The one-dimensional soft-Coulomb model of [H–Li–H–H]³⁺

Three electrons on a continuous line repel by w(r) = 1/√(r² + 0.25), in atomic units. Fixed nuclei of charges 1, 3, 1 and 1 at x = −4.5, −1.5, 1.5 and 4.5 attract each with v(x) = −1/√((x + 4.5)² + 0.25) − 3/√((x + 1.5)² + 0.25) − 1/√((x − 1.5)² + 0.25) − 1/√((x − 4.5)² + 0.25). E is the lowest quartet. Nuclear repulsion is not included.

Bounds, including those on v, orbital energies and Onsager's cost, are rounded outwards (lower ones down, upper ones up). Gaps come from the printed numbers.

Cutting the line at ±9 with Neumann conditions can only lower E, and v ≥ −0.790 outside. With one, two or three electrons out there, their repulsion dropped and the rest bounded as below, the energy is at least −7.559 − 0.790 = −8.349, −5.121 − 2 × 0.790 = −6.701 or −3 × 0.790 = −2.370. So a lower bound for |x| < 9 holds on the whole line, up to −8.349.

At the nuclei, v(−4.5) = −2 − 3/√9.25 − 1/√36.25 − 1/√81.25 = −3.263, v(−1.5) = −1/√9.25 − 6 − 1/√9.25 − 1/√36.25 = −6.824, v(1.5) = −1/√36.25 − 3/√9.25 − 2 − 1/√9.25 = −3.481 and v(4.5) = −1/√81.25 − 3/√36.25 − 1/√9.25 − 2 = −2.938. Inside the cuts, orbitals 1 to 6 have energies of at least −5.121, −3.036, −2.702, −2.430, −2.157, −1.811. Dropping w gives E ≥ −5.121 − 3.036 − 2.702 = −10.859.

Onsager: w is positive definite, so the three electrons with countercharges 0.4, 1.1, 0.5 and 0.3 at −4.5, −1.5, 1.5 and 4.5 have energy ≥ 0, self-terms included. In place of their repulsion, v becomes −0.6/√((x + 4.5)² + 0.25) − 1.9/√((x + 1.5)² + 0.25) − 0.5/√((x − 1.5)² + 0.25) − 0.7/√((x − 4.5)² + 0.25), at a cost of ½(3 + 0.4² + 1.1² + 0.5² + 0.3²)w(0) + 1.14w(3) + 0.53w(6) + 0.12w(9) ≤ 5.187. The new levels inside the cuts give E ≥ −3.017 − 1.684 − 1.491 − 5.187 = −11.379, worse than dropping w.

A preliminary trial state gives E ≤ −9.56. Bazley's inequality w ≥ P[P(w + c)⁻¹P]⁻¹P − c holds for any projection P and shift c > 0. If P keeps the orbital products with energy under the cutoff −9.56 + 3c, all others stay at or above −9.56, and a finite matrix gives the bound. Projected singly, the pairs in the orbitals (1,2,3), even or odd under exchange, would trade means for harmonic means:
pair | number | ⟨w⟩ | 1/⟨1/(w + 0.3)⟩ − 0.3
(1,2) odd | 1 | 0.868 − 0.133 ≈ 0.735 | 0.638
(1,3) odd | 1 | 0.477 − 0.026 ≈ 0.451 | 0.401
(2,3) odd | 1 | 0.595 − 0.226 ≈ 0.369 | 0.320
First order is about −10.859 + 0.735 + 0.451 + 0.369 ≈ −9.304. The cutoff −8.66 keeps 19 quartets and gives −9.590. The best trial state's main configurations in the first eight orbitals have these uncertified weights.
orbitals | energy | in that matrix's lowest state | in the best trial state
(1,2,3) | −5.121 − 3.036 − 2.702 = −10.859 | 0.6472 | 0.6077
(1,3,4) | −5.121 − 2.702 − 2.430 = −10.253 | 0.2756 | 0.3064
(1,2,4) | −5.121 − 3.036 − 2.430 = −10.587 | 0.0283 | 0.0311
(1,2,5) | −5.121 − 3.036 − 2.157 = −10.314 | 0.0281 | 0.0290
(1,2,6) | −5.121 − 3.036 − 1.811 = −9.968 | 0.0130 | 0.0143
(1,4,5) | −5.121 − 2.430 − 2.157 = −9.708 | 0.0043 | 0.0058
(1,4,6) | −5.121 − 2.430 − 1.811 = −9.362 | 0.0022 | 0.0031
all others | – | 0.0013 | 0.0026

Rayleigh–Ritz with walls at ±9 gives upper bounds, and gaps are relative to w's effect, 1.30.
c | cutoff | Neumann states | lower | upper | gap | time
0.3 | −8.66 | 19 | −9.590 | −9.560 | 2.3% | 30 ms
0.7 | −7.46 | 48 | −9.5709 | −9.5613 | 0.74% | 40 ms
1.5 | −5.06 | 171 | −9.5658 | −9.5634 | 0.18% | 60 ms
3 | −0.56 | 753 | −9.56445 | −9.56398 | 0.036% | 0.25 s
At the fixed cutoff −5.06, c = 0.075 gives −9.5695, c = 0.75 gives −9.5668, c = 1.5 gives −9.5658 and c = 1.65 gives only the omitted states' −5.06 − 3 × 1.65 = −10.01. Altogether −9.56445 ≤ E ≤ −9.56398.

Moving the four nuclei gives:
spacings | nuclear repulsion | that plus E
2, 2, 2 | 7w(2) + 4w(4) + w(6) = 4.5539 | [−6.3681, −6.3669]
2.5, 2.5, 2.5 | 7w(2.5) + 4w(5) + w(7.5) = 3.6747 | [−6.46986, −6.46913]
3, 3, 3 | 7w(3) + 4w(6) + w(9) = 3.0768897 | [−6.48757, −6.48709]
3.5, 3.5, 3.5 | 7w(3.5) + 4w(7) + w(10.5) = 2.6450 | [−6.48011, −6.47930]
4.5, 4.5, 4.5 | 7w(4.5) + 4w(9) + w(13.5) = 2.0638 | [−6.46640, −6.46608]
So along this path the total has a local minimum between (2.5, 2.5, 2.5) and (3.5, 3.5, 3.5).